Spectral gap of a quantum graph with 13 vertices and 21 wires

The wires are AB, AD, AE, AG, BC, BE, BH, BI, CH, CL, DF, DG, EH, FG, FK, GI, GJ, IL, JK, JM, KL of length 1. The Hamiltonian is −d²/dx², with ψ continuous and outgoing slopes that add up to zero at each vertex, so λ₁ = 0. Bound the gap λ₂. Then enclose the next levels.

Bounds are rounded outwards (lower ones down, upper ones up). Percentages and ratios come from the printed bounds.

Cutting JM disconnects the graph, so rearrangement compares it only with an interval of the same length 21 (Nicaise): λ₂ ≥ π²/441 ≥ 0.0223.

From above, take ψ linear on each wire, with A = −2, B = −6, C = −6, D = 3, E = −7, F = 6, G = 4, H = −8, I = −1, J = 9, K = 6, L = 0, M = 12.

wire | ℓ | ∫ψ′² | ∫ψ | ∫ψ²
AB | 1 | 16 | −4 | 52/3
AD | 1 | 25 | 1/2 | 7/3
AE | 1 | 25 | −9/2 | 67/3
AG | 1 | 36 | 1 | 4
BC | 1 | 0 | −6 | 36
BE | 1 | 1 | −13/2 | 127/3
BH | 1 | 4 | −7 | 148/3
BI | 1 | 25 | −7/2 | 43/3
CH | 1 | 4 | −7 | 148/3
CL | 1 | 36 | −3 | 12
DF | 1 | 9 | 9/2 | 21
DG | 1 | 1 | 7/2 | 37/3
EH | 1 | 1 | −15/2 | 169/3
FG | 1 | 4 | 5 | 76/3
FK | 1 | 0 | 6 | 36
GI | 1 | 25 | 3/2 | 13/3
GJ | 1 | 25 | 13/2 | 133/3
IL | 1 | 1 | −1/2 | 1/3
JK | 1 | 9 | 15/2 | 57
JM | 1 | 9 | 21/2 | 111
KL | 1 | 36 | 3 | 12
all | 21 | 292 | 0 | 1888/3

Its mean is zero, so λ₂ ≤ 292/(1888/3) = 219/472 ≤ 0.4640.

On all such functions, ∫ψ′² − 0.45∫ψ² has the diagonal (3.4, 4.25, 2.55, 2.55, 2.55, 2.55, 4.25, 2.55, 2.55, 2.55, 2.55, 2.55, 0.85) and the off-diagonals −1.075 for ℓ = 1. Of its pivots 3.40, 3.91, 2.25, 2.18, 1.53, 1.98, 0.648, −4.03, 3.60, 2.26, 1.22, 2.24, 0.046, one is negative, so these functions' gap exceeds 0.45. The rest of a general ψ vanishes at the vertices, adds its energy without a cross term, and costs at least π². By Cauchy–Schwarz, 1/λ₂ ≤ 1/0.45 + 1/π², so λ₂ ≥ 0.4303. Dividing the wires into equal elements, the same two arguments give:

length | nodes | lower | upper | width/upper | time
1 | 13 | 0.440 | 0.461 | 4.6% | 2 ms
1/2 | 34 | 0.4433 | 0.4484 | 1.1% | 4 ms
1/4 | 76 | 0.4439 | 0.4453 | 0.31% | 8 ms
1/8 | 160 | 0.44416 | 0.44448 | 0.072% | 20 ms

On a wire of length ℓ, a solution of energy k² is fixed by its end values, which allows an exact count. The number of levels below k² is Σ⌊kℓ/π⌋ plus the number of negative Gaussian pivots of the vertex matrix with diagonal Σ cot kℓ and off-diagonals −1/sin kℓ.

Here every kℓ is below π, so only the pivots count.

k | pivots, A to M | count
0.66649 | 5.09, 5.84, 3.37, 3.25, 2.26, 2.95, 0.818, −7.67, 5.27, 3.36, 1.73, 3.29, 6.6×10⁻⁵ | 1
0.6665 | 5.09, 5.84, 3.37, 3.25, 2.26, 2.95, 0.817, −7.67, 5.27, 3.36, 1.73, 3.29, −3.1×10⁻⁵ | 2

The count alone gives 0.444208 ≤ λ₂ ≤ 0.444223, and its lower bound is 20 times the first one.

The same count encloses the next levels, here beside Friedlander's lower bound (nπ/42)² and the levels ((n − 1)π/21)² of an interval, which are no bound in general.

n | Friedlander | interval | lower | upper
3 | 0.0503 | 0.0895 | 0.9034 | 0.9035
4 | 0.0895 | 0.201 | 1.166 | 1.167
5 | 0.139 | 0.358 | 1.804 | 1.805
6 | 0.201 | 0.560 | 2.357 | 2.358
7 | 0.274 | 0.806 | 2.681 | 2.682
8 | 0.358 | 1.10 | 3.198 | 3.199
9 | 0.453 | 1.43 | 3.452 | 3.454
10 | 0.559 | 1.81 | 4.131 | 4.132
11 | 0.676 | 2.24 | 4.710 | 4.712
12 | 0.805 | 2.71 | 5.562 | 5.563